The order of the low levels of two electrons on charges 5/2 and 2 at R = 2 bohr

Two electrons move in the continuum around fixed point charges: X(1) and X(2) are a distance R apart, where R = 2. In atomic units Ĥ = h₁ + h₂ + 1/r₁₂, with h = −∇²/2 − (5/2)/r_X(1) − 2/r_X(2). Energies omit the Coulomb energy among the centres, 5/2 = 2.5. The point group is C∞v, of whose rotations about the z axis only multiples of 45° are used to sort the states. Levels are numbered 1¹Σ⁺, 2¹Σ⁺, … in each sector. How much of their order can be proved?

Bounds are rounded outwards (lower ones down, upper ones up). Gaps come from the printed numbers.

The states of h below −0.5 are counted by the eigenvalues above 1 of its Birman–Schwinger kernel. Expanding that in 1300 Sturmians, with a bound on the rest, shows that eigenvalue number 30 is at most 0.979, so there are only 29: 9×σ + 6×π + 3×δ + φ. Gaussian orbitals |i⟩ approximate those, and 4×σ + 2×π more allow for correlation. Bounds on their residuals prove h ≥ Σ eᵢ|i⟩⟨i| − 0.5(1 − P), where P projects on all 37. These are the main ones used below, with their radius about the centre of charge, their mean inverse distance from each kind of centre (which shows where they sit) and their e:

orbital | √⟨r²⟩ | ⟨1/r_X(1)⟩ | ⟨1/r_X(2)⟩ | e
1σ | 1.08 | 2.42 | 0.55 | −4.156
2σ | 1.32 | 0.64 | 1.98 | −3.221
1π | 1.83 | 0.66 | 0.56 | −1.713
3σ | 1.77 | 0.77 | 0.78 | −1.506
4σ | 2.5 | 0.65 | 0.39 | −1.437
5σ | 3.0 | 0.40 | 0.57 | −1.193

Without repulsion a configuration has its bare energy, the sum of its e. A state with an electron outside P is only known to lie above −4.156 − 0.5 = −4.656, a ceiling on every bound from these orbitals. Bazley's projection restores part of the repulsion: by Cauchy–Schwarz, 1/r₁₂ is at least the operator that is (Q r₁₂ Q)⁻¹ on a set Q of configurations and 0 elsewhere, so that replacement lowers every level. Here Q holds all 1369 products, and the true Ĥ in the same space gives upper bounds (12 s). Each gap is relative to the level's distance below the one-electron ion at −4.153.

level | leading configuration (uncertified) | its bare energy | lower | upper | gap
1¹Σ⁺ | (1σ)² 66% | −4.156 − 4.156 = −8.312 | −7.153 | −7.092 | 2.1%
1³Σ⁺ | 1σ 2σ over 99% | −4.156 − 3.221 = −7.377 | −6.863 | −6.853 | 0.37%
2¹Σ⁺ | 1σ 2σ 65% | −4.156 − 3.221 = −7.377 | −6.661 | −6.581 | 3.3%
3¹Σ⁺ | (2σ)² 91% | −3.221 − 3.221 = −6.442 | −5.406 | −5.327 | 6.7%
1³Π | 1σ 1π 93% | −4.156 − 1.713 = −5.869 | −5.329 | −5.314 | 1.3%
1¹Π | 1σ 1π 88% | −4.156 − 1.713 = −5.869 | −5.292 | −5.269 | 2.1%
2³Σ⁺ | 1σ 4σ 71% | −4.156 − 1.437 = −5.593 | −5.148 | −5.136 | 1.2%
4¹Σ⁺ | 1σ 4σ 58% | −4.156 − 1.437 = −5.593 | −5.117 | −5.097 | 2.1%
3³Σ⁺ | 1σ 3σ 71% | −4.156 − 1.506 = −5.662 | −5.104 | −5.083 | 2.3%
5¹Σ⁺ | 1σ 3σ 73% | −4.156 − 1.506 = −5.662 | −5.039 | −4.987 | 6.2%
4³Σ⁺ | 1σ 5σ 70% | −4.156 − 1.193 = −5.349 | −4.980 | −4.966 | 1.7%

The same calculation puts every other level at −4.952 or above, so exactly 5·1 + 1·2 + 4·3 + 1·6 = 25 states lie lower, counting each level's spin and spatial degeneracy. The proved order is 1¹Σ⁺ < 1³Σ⁺ < 2¹Σ⁺ < {3¹Σ⁺, 1³Π} < 1¹Π < 2³Σ⁺ < {4¹Σ⁺, 3³Σ⁺} < 5¹Σ⁺ < 4³Σ⁺, with overlapping enclosures in braces. Repulsion puts 4¹Σ⁺ below 5¹Σ⁺, although 1σ 4σ starts 0.069 above 1σ 3σ.

Separate Temple–Lehmann bounds with correlated Gaussians narrow 1¹Σ⁺ to [−7.0973736, −7.0973157], 1³Σ⁺ to [−6.85436874, −6.85436353] and 1³Π to [−5.316726, −5.316318]. That sharpens the order to 1¹Σ⁺ < 1³Σ⁺ < 2¹Σ⁺ < 3¹Σ⁺ < 1³Π < 1¹Π < 2³Σ⁺ < {4¹Σ⁺, 3³Σ⁺} < 5¹Σ⁺ < 4³Σ⁺.

Where one configuration makes up at least half of both a triplet and a singlet of the same symmetry, the best of these enclosures test Hund's rule. The means are those of the pure configuration in each spin:

configuration | levels | ⟨r₁₂⟩ | ⟨1/r₁₂⟩ | singlet − triplet | lower level
1σ 2σ | 1³Σ⁺, 2¹Σ⁺ | 2.07, 1.90 | 0.529, 0.686 | [0.19336353, 0.27336874] | triplet
1σ 1π | 1³Π, 1¹Π | 1.98, 1.85 | 0.599, 0.698 | [0.024318, 0.047726] | triplet
1σ 4σ | 2³Σ⁺, 4¹Σ⁺ | 2.28, 2.22 | 0.525, 0.628 | [0.019, 0.051] | triplet
1σ 3σ | 3³Σ⁺, 5¹Σ⁺ | 1.98, 1.88 | 0.616, 0.766 | [0.044, 0.117] | triplet